Weighted clusters for the spin-1/2 XXZ model on a modulated diamond lattice, J = (0.3, 1, 0.4, −1), Δ = −0.5

Spins 1/2 sit on an infinite diamond lattice with a periodic pattern of couplings. Its 3D cell has four sites (A, B1, B2, C), and C(0,0,−1) is C shifted by (0,0,−1) cells. Each cell's eight bonds form four symmetry classes:
class 1, J₁ = 0.3: A–B1, A–B2 (making three-site paths)
class 2, J₂ = 1: B1–C, B2–C(0,0,−1) (making three-site paths)
class 3, J₃ = 0.4: A–B1(−1,0,0), A–B2(0,−1,0) (making three-site paths)
class 4, J₄ = −1: B1–C(0,−1,0), B2–C(−1,0,−1) (making three-site paths)
H = Σ J (SˣᵢSˣⱼ + SʸᵢSʸⱼ + Δ SᶻᵢSᶻⱼ) counts each bond once, with Δ = −0.5 and ħ = 1. Bound the ground-state energy per site, e.

Bounds are rounded outwards (lower ones down, upper ones up). Unless stated otherwise, gaps and percentages come from the printed numbers.

Let t₁, t₂, t₃, t₄ be the means of ⟨SˣSˣ + SʸSʸ⟩ over each class and z₁, z₂, z₃, z₄ those of ⟨SᶻSᶻ⟩ over each class. Then e = 0.15 t₁ + 0.5 t₂ + 0.2 t₃ − 0.5 t₄ − 0.075 z₁ − 0.25 z₂ − 0.1 z₃ + 0.25 z₄. One bond splits by its total Sᶻ, with levels −0.1125, 0.1875, −0.0375 in class 1; −0.375, 0.625, −0.125 in class 2; −0.15, 0.25, −0.05 in class 3; −0.625, 0.375, 0.125 in class 4. Term by term, e ≥ −(1/2) × 0.1125 − (1/2) × 0.375 − (1/2) × 0.15 − (1/2) × 0.625 > −0.6313.

Any state bounds e from above. These repeat a unit along the given cell vectors, perhaps with commuting or disjoint gates on top, so that interval arithmetic can evaluate them on the infinite lattice.
optimized unit | repeated by | e ≤
eight unentangled spins | (1,1,0) (1,−1,0) (0,0,1) | −0.2673
eight spins with 16 commuting gates exp(−iθSᶻSᶻ), one a bond, in local axes | (1,1,0) (1,−1,0) (0,0,1) | −0.3043
one 16-site cluster | (2,0,0) (0,2,0) (0,0,1) | −0.3036
one 16-site cluster joined by four 4-site gates | (2,0,0) (0,2,0) (0,0,1) | −0.3065

For Anderson's cluster bound, spread one cell's total couplings, 0.6 for t₁, 2 for t₂, 0.8 for t₃, −2 for t₄, −0.3 for z₁, −1 for z₂, −0.4 for z₃ and 1 for z₄, over the matching terms in a cluster, to make an operator W. Averaged over its symmetry copies, ⟨W⟩ = 4e in the ground state, so e ≥ λ/4 for its lowest eigenvalue λ. The weights can be tuned, and other terms added with weights that cancel over equivalent places, since neither changes that average. These are five of 38 clusters tried with tuned weights, each the best trade-off of bound and simplicity in its size range, except III, picked as a weaker contrast:
I, a hexagon with one of its twelve neighbours: A, B1, C(0,−1,0), B2(0,−1,1), C(−1,−1,0), B1(−1,0,0), A(0,0,1)
II, a hexagon with three of its twelve neighbours: A, B1, C(0,−1,0), B2(0,−1,1), C(−1,−1,0), B1(−1,0,0), A(0,0,1), B1(−1,−1,0), B1(0,−1,0)
III, C with its four neighbours and four further sites: C, B1, B2(0,0,1), B1(0,1,0), B2(1,0,1), A, A(0,0,1), A(1,0,0), A(0,1,1)
IV, a hexagon with five of its twelve neighbours and one further site: A, B1, C(0,−1,0), B2(0,−1,1), C(−1,−1,0), B1(−1,0,0), A(0,0,1), B1(−1,−1,0), B1(0,−1,0), C(−1,0,0), C, B2(0,0,1)
V, a hexagon with six of its twelve neighbours and two further sites: A, B1, C, B2(0,0,1), C(−1,0,0), B1(−1,0,0), A(0,0,1), B1(−1,1,0), B1(0,1,0), B2, A(0,1,0), C(−1,−1,0), C(0,−1,0), B2(0,−1,1)

The table has certified lower bounds on e, with the number of free weights in brackets. The gap is from a row's best bound to the best trial state's energy, relative to that energy's magnitude, 0.3065.
cluster | sites | bonds by class | equal weights | tuned weights | added pair terms | added four-site terms | gap | seconds
I | 7 | 1+1+2+3 | −0.3973 | −0.3756 (6) | −0.3691 (10) | −0.3661 (32) | 19% | 0.4
II | 9 | 1+3+2+3 | −0.3792 | −0.3617 (10) | −0.3521 (20) | not run | 15% | 0.5
III | 9 | 2+2+2+2 | −0.4035 | none free | −0.3689 (2) | not run | 20% | 0.3
IV | 12 | 2+6+2+4 | −0.3722 | −0.3445 (20) | −0.3362 (64) | not run | 9.7% | 9
V | 14 | 4+4+4+6 | −0.3575 | −0.3381 (28) | −0.3331 (80) | not run | 8.7% | 56
On V, tuned weights close 38% of the gap from −0.3575 and added pair terms 9.8%. The 7 sites of I beat the 9 of III by 0.0028.

Number the sites of II from 1 to 9. Each row's terms share its weight evenly.
for | terms | equal weight | mean in a ground state of that W | tuned weight
t₁ | 1–2 | 0.6 | −0.340 | 0.6
t₂ | 3–4 | 2/3 | −0.174 | 1.32
t₂ | 3–9 | 2/3 | −0.320 | 0.21
t₂ | 5–8 | 2/3 | −0.241 | 0.47
t₃ | 1–6 | 0.4 | −0.037 | 0.71
t₃ | 4–7 | 0.4 | −0.304 | 0.09
t₄ | 2–3 | −2/3 | 0.339 | −0.55
t₄ | 4–5 | −2/3 | 0.278 | −0.77
t₄ | 5–6 | −2/3 | 0.362 | −0.68
z₁ | 1–2 | −0.3 | −0.112 | −0.3
z₂ | 3–4 | −1/3 | −0.011 | −0.8
z₂ | 3–9 | −1/3 | −0.087 | −0.09
z₂ | 5–8 | −1/3 | −0.013 | −0.11
z₃ | 1–6 | −0.2 | 0.038 | −0.47
z₃ | 4–7 | −0.2 | −0.073 | 0.07
z₄ | 2–3 | 1/3 | −0.112 | 0.17
z₄ | 4–5 | 1/3 | −0.084 | 0.51
z₄ | 5–6 | 1/3 | −0.138 | 0.32
Equal weights let t₂ be −0.320 on 3–9 but −0.174 on the equivalent 3–4. Tuning gives these two terms the weights 0.21 and 1.3, and both means become −0.262 in a mixture of the tuned W's lowest states. For total Sᶻ = 1/2, 3/2, 5/2, 7/2, 9/2, W's lowest levels are −1.4469, −1.4184, −1.3332, −1.0072, −0.1750. With these rounded weights, interval Cholesky factorization proves W ≥ −1.4470, so e ≥ −0.3618. The table's −0.3617 comes from a separate certificate, with the weights tuned to seven decimals.

That optimum still tells apart operators that the lattice makes equivalent. Added terms equalize the sets (a), (b) and (c) in turn, each the best of up to four tried, using three of the ten further free weights.
set | added terms | mean just before its turn | weight
(a) | SˣSˣ + SʸSʸ on 2–6 | 0.080 | 0.15
(a) | SˣSˣ + SʸSʸ on 8–9 | −0.132 | −0.15
(b) | SˣSˣ + SʸSʸ on 1–4 | −0.044 | 0.22
(b) | SˣSˣ + SʸSʸ on 6–7 | −0.174 | −0.22
(c) | SˣSˣ + SʸSʸ on 2–4 | −0.134 | 0.38
(c) | SˣSˣ + SʸSʸ on 4–8 | −0.183 | −0.38
The 18 earlier weights are now 0.6, 0.52, 0.34, 1.14, 0.42, 0.38, −0.06, −1.39, −0.55, −0.3, −0.18, −0.2, −0.62, −0.25, −0.15, 0.36, 0.03, 0.61. With this rounding, W ≥ −1.4111, so e ≥ −0.3528, a gain of 0.009. With unrounded weights, the three steps bring 38%, 35% and 27% of the gain. The table's −0.3521 comes from a separate certificate, with all 20 free weights tuned to seven decimals.

The best lower bound is the table's entry for V with added pair terms, whose certificate isn't printed. So −0.3331 ≤ e ≤ −0.3065, which is 0.0392 to 0.0658 below the unentangled state's −0.2673. Diagonalizing 16 sites with periods (1,1,1) (1,1,−1) (1,−1,0) gives an uncertified −0.3140.
uncertified mean | optimum of cluster V | best trial state | difference × coefficient in e
t₁ | −0.0979 | 0.0989 | 0.0295
t₂ | −0.2413 | −0.2192 | 0.0111
t₃ | −0.1890 | −0.1970 | −0.0016
t₄ | 0.2983 | 0.3123 | −0.0070
z₁ | −0.0065 | 0.0177 | −0.0018
z₂ | −0.0389 | −0.0211 | −0.0045
z₃ | −0.0347 | −0.0132 | −0.0022
z₄ | −0.0980 | −0.0862 | 0.0030
The last column adds up to 0.0265, which differs from cluster V's gap of 0.0266 owing to rounding.

Retuning cluster IV, without added terms, at other values of Δ gives these bounds, beside some of its uncertified means:
Δ | e ≥ | z₁ | z₂ | z₃ | z₄
−1.1 | −0.3988 | −0.06 | 0.11 | 0.10 | −0.18
−0.9 | −0.3730 | 0.10 | 0.03 | 0.02 | −0.14
−0.7 | −0.3553 | 0.10 | −0.004 | −0.02 | −0.13
−0.3 | −0.3406 | −0.0002 | −0.06 | −0.07 | −0.10
−0.1 | −0.3418 | −0.03 | −0.08 | −0.08 | −0.09
0.3 | −0.3556 | −0.07 | −0.11 | −0.10 | −0.06
Used as a trial state at another Δ, the original ground state has energy e + (0.15 z₁ + 0.5 z₂ + 0.2 z₃ − 0.5 z₄)(Δ + 0.5), which can't be below that row's bound. Since e ≤ −0.3065, Δ = 0.3 gives 0.15 z₁ + 0.5 z₂ + 0.2 z₃ − 0.5 z₄ ≥ (−0.3556 + 0.3065)/0.8 ≥ −0.062 and Δ = −1.1 gives 0.15 z₁ + 0.5 z₂ + 0.2 z₃ − 0.5 z₄ ≤ (−0.3988 + 0.3065)/(−0.6) ≤ 0.154.